Two-dimensional H₂⁺ at a bond length of 0.4 in an elliptical cavity, odd in z: a lower bound from the local energy, built term by term

An electron moves in the xz plane around two fixed nuclei on the z axis: A, of charge 1, at z = −0.2, and B, of charge 1, at z = 0.2. Its distances are a from A and b from B. A hard wall confines it to a + b ≤ 0.8. E is the lowest level that is odd in z. In atomic units, without the constant Coulomb energy between A and B,
  H = −∇²/2 + V, with V = −1/a − 1/b.
A large variational calculation gives E ≈ 32.6075 (computed). The task is to prove a lower bound without a basis set.

The configurations are |a − b| ≤ 0.4 ≤ a + b ≤ 0.8. Let c = (a² + b² − 0.16)/(2ab), the cosine of the angle between the directions to A and B. Also z = (a² − b²)/0.8. The lowest state is unique and has no nodes beyond those that its symmetry forces, so it is χ times a function of a and b that is symmetric in a and b, where χ = z. As ∇²χ = 0, ∇²(χf) = χΔf, where Δf = ∇²f + 2∇χ·∇f/χ. Then
  |∇a|² = 1, |∇b|² = 1, ∇a·∇b = c, Δa = 2/(5az) + 3/a, Δb = 3/b − 2/(5bz).

The local energy of φ = χ exp(−S) is
  W = Hφ/φ = V + ΔS/2 − |∇S|²/2.
For any state ψ of this form, integration by parts gives ⟨ψ|H − W|ψ⟩ = ∫|∇ψ − ψ∇φ/φ|²/2 ≥ 0, so E ≥ inf W (Barta's inequality). Here S must be finite inside the region. It may have cusps, but no kink across a line, which would add a delta function to W. W is concave in the coefficients of S, so optimizing them is a convex problem with one constraint for each configuration, and only a few constraints are active. Adding a multiple of f to S changes W at the rate Δf/2 − ∇S·∇f. It can raise the best bound by at most its coefficient times the sum of these rates, weighted by the active constraints' Lagrange multipliers. Limits are for ε → 0⁺. Where W diverges, the constraint is that its leading coefficient is not negative, and the rates are those of that coefficient. The rates use the printed coefficients. Multipliers and optimized values are only computed. The multipliers add up to 1, apart from those where W diverges, and negligible ones are left out. “Proved” means that W ≥ the bound, with its denominators cleared, was verified rigorously for all configurations by Bernstein subdivision. Proved bounds are rounded down, and the gaps and their percentages come from the bounds and E as printed.

Start with S = α(a + b) + β ln(0.8 − a − b), for which
  W = α/(5az) − α/(5bz) + (3α − 2)/(2a) + (3α − 2)/(2b) − β/(5az(0.8 − a − b)) + β/(5bz(0.8 − a − b)) − 3β/(2a(0.8 − a − b)) − 3β/(2b(0.8 − a − b)) − β/(0.8 − a − b)² − βc/(0.8 − a − b)² − (α − β/(0.8 − a − b))² − c(α − β/(0.8 − a − b))².
With β = −0.9 and α = 2.4, E ≥ 13.2 is proved, which leaves a gap of 19 to the computed E.
At the optimum, the active constraints are:
  (1) a = 0.2, b = 0.2 (between A and B, in the midplane): W = 5α − 25β/2 − 10, multiplier 0.72
  (2) a = 0.32, b = 0.32 (in the midplane): multiplier 0.28

Each new term comes from a scan of simple ones, with constants sized from the variational wave function. Every candidate in turn is added, with all the coefficients roughly optimized, and one is picked by how much of the gap it closes, with a penalty for a long Δf. The other candidates shown are sampled afterwards, favouring those that gain, but leaving out any that beat it or nearly tie. Pairs of the candidates shown are tried too, though some may be skipped. A pair is kept only if it looks clearly better than those tried that include the term picked and have no tiny coefficient. The search also tries dropping a term that it added earlier, or changing any constant in it. These tries are reported only when they are adopted.

Round 1. About 45 candidates are tried for a term γf, including these:
  f = ln(1 + a) + ln(1 + b), Δf = 2/(5az(1 + a)) + 3/(a(1 + a)) − 1/(1 + a)² − 2/(5bz(1 + b)) + 3/(b(1 + b)) − 1/(1 + b)².
  f = (a − b)²/(0.3 + (a − b)²), Δf = 48(9 − 85a² + 170ab − 85b²)/(5ab(3 + 10a² − 20ab + 10b²)³).
  f = 1/(a² + b²), Δf = −32/(25(a² + b²)³).
  f = (a − b)², Δf = 4a/(5bz) − 4b/(5az) + 16 − 6a/b − 6b/a − 4c.
  f = ln(0.3 + (a − b)²), Δf = 4(a − b)/(5az(0.3 + (a − b)²)) + 4(a − b)/(5bz(0.3 + (a − b)²)) + 6(a − b)/(a(0.3 + (a − b)²)) − 6(a − b)/(b(0.3 + (a − b)²)) + 4(1 − c)/(0.3 + (a − b)²) + 8(a − b)²(c − 1)/(0.3 + (a − b)²)².
  f = ln(0.3 + a²) + ln(0.3 + b²), Δf = 4/(5z(0.3 + a²)) + 8/(0.3 + a²) − 4a²/(0.3 + a²)² − 4/(5z(0.3 + b²)) + 8/(0.3 + b²) − 4b²/(0.3 + b²)².
With all the coefficients optimized again:
  f | rates at (1), (2) | weighted sum | best γ | bound
  ln(1 + a) + ln(1 + b) | 2.1, −11 | −1.6 | −9.5 | 26.9
  (a − b)²/(0.3 + (a − b)²) | 40, 16 | 33 | 0.98 | 26.7
  1/(a² + b²) | −1300, 220 | −870 | −0.049 | 19.7
  (a − b)² | 12, 4.7 | 10 | 2.0 | 30.3
  ln(0.3 + (a − b)²) | 40, 16 | 33 | 0.81 | 28.6
  ln(0.3 + a²) + ln(0.3 + b²) | 19, −16 | 9.2 | 1.3 | 24.7
Keep (a − b)², so that S = α(a + b) + β ln(0.8 − a − b) + γ(a − b)².
With γ = 2, β = −1 and α = 1.21, E ≥ 30.2 is proved, which leaves a gap of 2.4.
At the optimum, the active constraints are:
  (1) a = 0.419, b = 0.089 (on the side of B): multiplier 0.993
  (2) a = 0.365, b = 0.035 (between A and B, on the side of B): multiplier 0.007
  (3) a = 0.6 − ε, b = 0.2 − ε (at the wall, on the axis, on the side of B): ε²W → −β²/2 − β/2, multiplier 30
Constraint (2) lies on a = 0.2 + 0.5ℓ, b = 0.2 − 0.5ℓ for some ℓ, where
  W = 4γ − 8γ²ℓ² + 2(2α − 5β)/(ℓ(2 + 5ℓ)) + (30α − 75β + 16γ − 20)/(2(2 + 5ℓ)) + 30γℓ/(2 + 5ℓ) + 2(5β − 2α)/(ℓ(2 − 5ℓ)) + (30α − 75β + 16γ − 20)/(2(2 − 5ℓ)) − 30γℓ/(2 − 5ℓ).

Round 2. About 45 candidates are tried for a term δf, including these:
  f = ln(0.05 + ab), Δf = −16(3 − 25a² + 40ab − 25b² − 250a³b − 250ab³)/(5ab(1 + 20ab)²).
  f = (a − b)²/(0.3 + (a − b)²).
  f = ln(0.01 + ab), Δf = −16(3 − 25a² + 200ab − 25b² − 1250a³b − 1250ab³)/(ab(1 + 100ab)²).
  f = ln(0.5 + a + b), Δf = 2/(5az(0.5 + a + b)) − 2/(5bz(0.5 + a + b)) + 3/(a(0.5 + a + b)) + 3/(b(0.5 + a + b)) − 2(1 + c)/(0.5 + a + b)².
  f = a²/(1 + a) + b²/(1 + b), Δf = 4/(5z(1 + a)) + 8/(1 + a) − 2a/(5z(1 + a)²) − 7a/(1 + a)² + 2a²/(1 + a)³ − 4/(5z(1 + b)) + 8/(1 + b) + 2b/(5z(1 + b)²) − 7b/(1 + b)² + 2b²/(1 + b)³.
  f = ln(1.1 − a − b), Δf = −2/(5az(1.1 − a − b)) + 2/(5bz(1.1 − a − b)) − 3/(a(1.1 − a − b)) − 3/(b(1.1 − a − b)) − 2(1 + c)/(1.1 − a − b)².
  f = a/(1 + a) + b/(1 + b), Δf = 2/(5az(1 + a)) + 3/(a(1 + a)) − 2/(5z(1 + a)²) − 5/(1 + a)² + 2a/(1 + a)³ − 2/(5bz(1 + b)) + 3/(b(1 + b)) + 2/(5z(1 + b)²) − 5/(1 + b)² + 2b/(1 + b)³.
With all the coefficients optimized again:
  f | rates at (1), (2), (3) | weighted sum | best δ | bound
  ln(0.05 + ab) | −6.6, 36, 0 | −6.3 | −0.050 | 30.54
  (a − b)²/(0.3 + (a − b)²) | −2.6, −7.7, 0 | −2.6 | −0.10 | 30.56
  ln(0.01 + ab) | −33, 33, 0 | −33 | −0.0043 | 30.42
  ln(0.5 + a + b) | −1.5, 17, 0 | −1.4 | −0.94 | 30.93
  a²/(1 + a) + b²/(1 + b) | 0.70, 4.2, 0 | 0.72 | 1.4 | 30.91
  ln(1.1 − a − b) | −3.4, −22, 0 | −3.5 | −0.46 | 31.53
  a/(1 + a) + b/(1 + b) | −0.90, 11, 0 | −0.82 | −1.4 | 30.91
Keep ln(1.1 − a − b), so that S = α(a + b) + β ln(0.8 − a − b) + γ(a − b)² + δ ln(1.1 − a − b).
With δ = −0.46, γ = 2.1, β = −0.998 and α = 0.64, E ≥ 31.51 is proved, which leaves a gap of 1.1.
At the optimum, the active constraints are:
  (1) a = 0.457, b = 0.128 (on the side of B): multiplier 0.607
  (2) a = 0.3645, b = 0.0355 (between A and B, on the side of B): multiplier 0.39
  (3) a = 0.588, b = 0.188 (on the axis, on the side of B): multiplier 0.003

Round 3. About 35 candidates are tried for a term ηf, including these:
  f = 1/(a² + b²).
  f = ln(0.3 + (a − b)²).
  f = (a − b)⁴, Δf = 8(2 − 15a² + 30ab − 15b²)(a − b)²/(5ab).
  f = a²/(1 + a) + b²/(1 + b).
  f = ab/(0.5 + a + b).
With all the coefficients optimized again:
  f | rates at (1), (2), (3) | weighted sum | best η | bound
  1/(a² + b²) | 170, −160, 920 | 44 | 0.0028 | 31.63
  ln(0.3 + (a − b)²) | −1.2, −5.2, −3.1 | −2.8 | −0.20 | 32.02
  (a − b)⁴ | 0.38, 1.7, −0.46 | 0.89 | 0.73 | 32.17
  a²/(1 + a) + b²/(1 + b) | −2.5, 4.2, −74 | −0.10 | −0.69 | 31.58
  ab/(0.5 + a + b) | −1.87, 3.19, −38.9 | −0.0077 | no gain (meaning under about 1% of what is left to gain)
Keep (a − b)⁴, so that S = α(a + b) + β ln(0.8 − a − b) + γ(a − b)² + δ ln(1.1 − a − b) + η(a − b)⁴.
With η = 0.73, δ = −0.5, γ = 1.95, β = −0.996 and α = 0.551, E ≥ 32.15 is proved, which leaves a gap of 0.46.
At the optimum, the active constraints are:
  (1) a = 0.29, b = 0.29 (in the midplane): multiplier 0.4133
  (2) a = 0.469, b = 0.112 (on the side of B): multiplier 0.33
  (3) a = 0.3785, b = 0.0215 (between A and B, on the side of B): multiplier 0.25
  (4) a = 0.385, b = 0.385 (in the midplane): multiplier 0.006
  (5) a = 0.584, b = 0.184 (on the axis, on the side of B): multiplier 0.0007

Round 4. About 30 candidates are tried for a term ζf, including these:
  f = ab/(0.5 + a + b).
  f = (a − b)²/(0.1 + (a − b)²), Δf = 16(3 − 35a² + 70ab − 35b²)/(5ab(1 + 10a² − 20ab + 10b²)³).
  f = ln(0.3 + a) + ln(0.3 + b), Δf = 2/(5az(0.3 + a)) + 3/(a(0.3 + a)) − 1/(0.3 + a)² − 2/(5bz(0.3 + b)) + 3/(b(0.3 + b)) − 1/(0.3 + b)².
  f = 1/(a + b), Δf = −1/(ab(a + b)).
  f = b/(0.3 + a) + a/(0.3 + b).
  f = ln(0.5 + a² + b²), Δf = 32(27 + 25a² + 25b²)/(25(1 + 2a² + 2b²)²).
  f = (a − b)⁶, Δf = 24(7 − 50a² + 100ab − 50b²)(a − b)⁴/(25ab).
With all the coefficients optimized again:
  f | rates at (1), (2), (3), (4), (5) | weighted sum | best ζ | bound
  ab/(0.5 + a + b) | −2.3, −1.7, 7.4, −21, −29 | 0.19 | no gain
  (a − b)²/(0.1 + (a − b)²) | 57, −5.1, −33, 32, −2.2 | 14 | 0.0064 | 32.21
  ln(0.3 + a) + ln(0.3 + b) | −15, −19, 64, −140, −200 | 2.6 | no gain
  1/(a + b) | 27, 44, −150, 170, 220 | −11 | −0.033 | 32.36
  b/(0.3 + a) + a/(0.3 + b) | 5.9, −6.6, −10, −58, −32 | −2.6 | no gain
  ln(0.5 + a² + b²) | 0.19, −6.9, 8.4, −91, −110 | −0.72 | −0.18 | 32.18
  (a − b)⁶ | 0, 0.060, 0.39, 0, −0.11 | 0.12 | 0.55 | 32.22
Keep 1/(a + b), so that S = α(a + b) + β ln(0.8 − a − b) + γ(a − b)² + δ ln(1.1 − a − b) + η(a − b)⁴ + ζ/(a + b).
With ζ = −0.033, η = 0.73, δ = −0.73, γ = 1.96, β = −0.9757 and α = 0.079, E ≥ 32.35 is proved, which leaves a gap of 0.26.
At the optimum, the active constraints are:
  (1) a = 0.439, b = 0.082 (on the side of B): multiplier 0.5
  (2) a = 0.26, b = 0.26 (in the midplane): multiplier 0.28
  (3) a = 0.3785, b = 0.0215 (between A and B, on the side of B): multiplier 0.16
  (4) a = 0.366, b = 0.366 (in the midplane): multiplier 0.06

Round 5. About 30 candidates are tried for a term κf, including these:
  f = (a − b)⁶.
  f = (a − b)²/(0.1 + (a − b)²).
  f = ab/(0.2 + a + b).
  f = ln(0.1 + (a − b)²), Δf = 4(a − b)/(5az(0.1 + (a − b)²)) + 4(a − b)/(5bz(0.1 + (a − b)²)) + 6(a − b)/(a(0.1 + (a − b)²)) − 6(a − b)/(b(0.1 + (a − b)²)) + 4(1 − c)/(0.1 + (a − b)²) + 8(a − b)²(c − 1)/(0.1 + (a − b)²)².
  f = ab/(0.5 + a + b).
  f = ln(0.01 + ab).
With all the coefficients optimized again:
  f | rates at (1), (2), (3), (4) | weighted sum | best κ | bound
  (a − b)⁶ | 0.088, 0, 0.39, 0 | 0.11 | 0.55 | 32.419
  (a − b)²/(0.1 + (a − b)²) | −7.4, 71, −33, 36 | 13 | 0.0065 | 32.404
  ab/(0.2 + a + b) | −0.18, −2.7, 11, −10 | 0.31 | no gain
  ln(0.1 + (a − b)²) | −12, 71, −55, 36 | 7.2 | 0.011 | 32.408
  ab/(0.5 + a + b) | 0.0549, −1.85, 7.45, −8.91 | 0.17 | no gain
  ln(0.01 + ab) | −42, −30, 190, −110 | −5.6 | no gain
Keep (a − b)⁶, so that S = α(a + b) + β ln(0.8 − a − b) + γ(a − b)² + δ ln(1.1 − a − b) + η(a − b)⁴ + ζ/(a + b) + κ(a − b)⁶.
With κ = 0.6, ζ = −0.033, η = 0.59, δ = −0.74, γ = 1.969, β = −0.974 and α = 0.065, E ≥ 32.41 is proved, which leaves a gap of 0.20.
The search went further, but those steps are left out, as each gained little or was not proved.

In all, S = 0.065(a + b) − 0.974 ln(0.8 − a − b) + 1.969(a − b)² − 0.74 ln(1.1 − a − b) + 0.59(a − b)⁴ − 0.033/(a + b) + 0.6(a − b)⁶
gives E ≥ 32.41. The gap is 1.0% of the first one. Optimized, all the terms give 32.419, and leaving out one that was added earlier would give:
  without (a − b)²: 14.7
  without ln(1.1 − a − b): 31.24
  without (a − b)⁴: 32.30
  without 1/(a + b): 32.22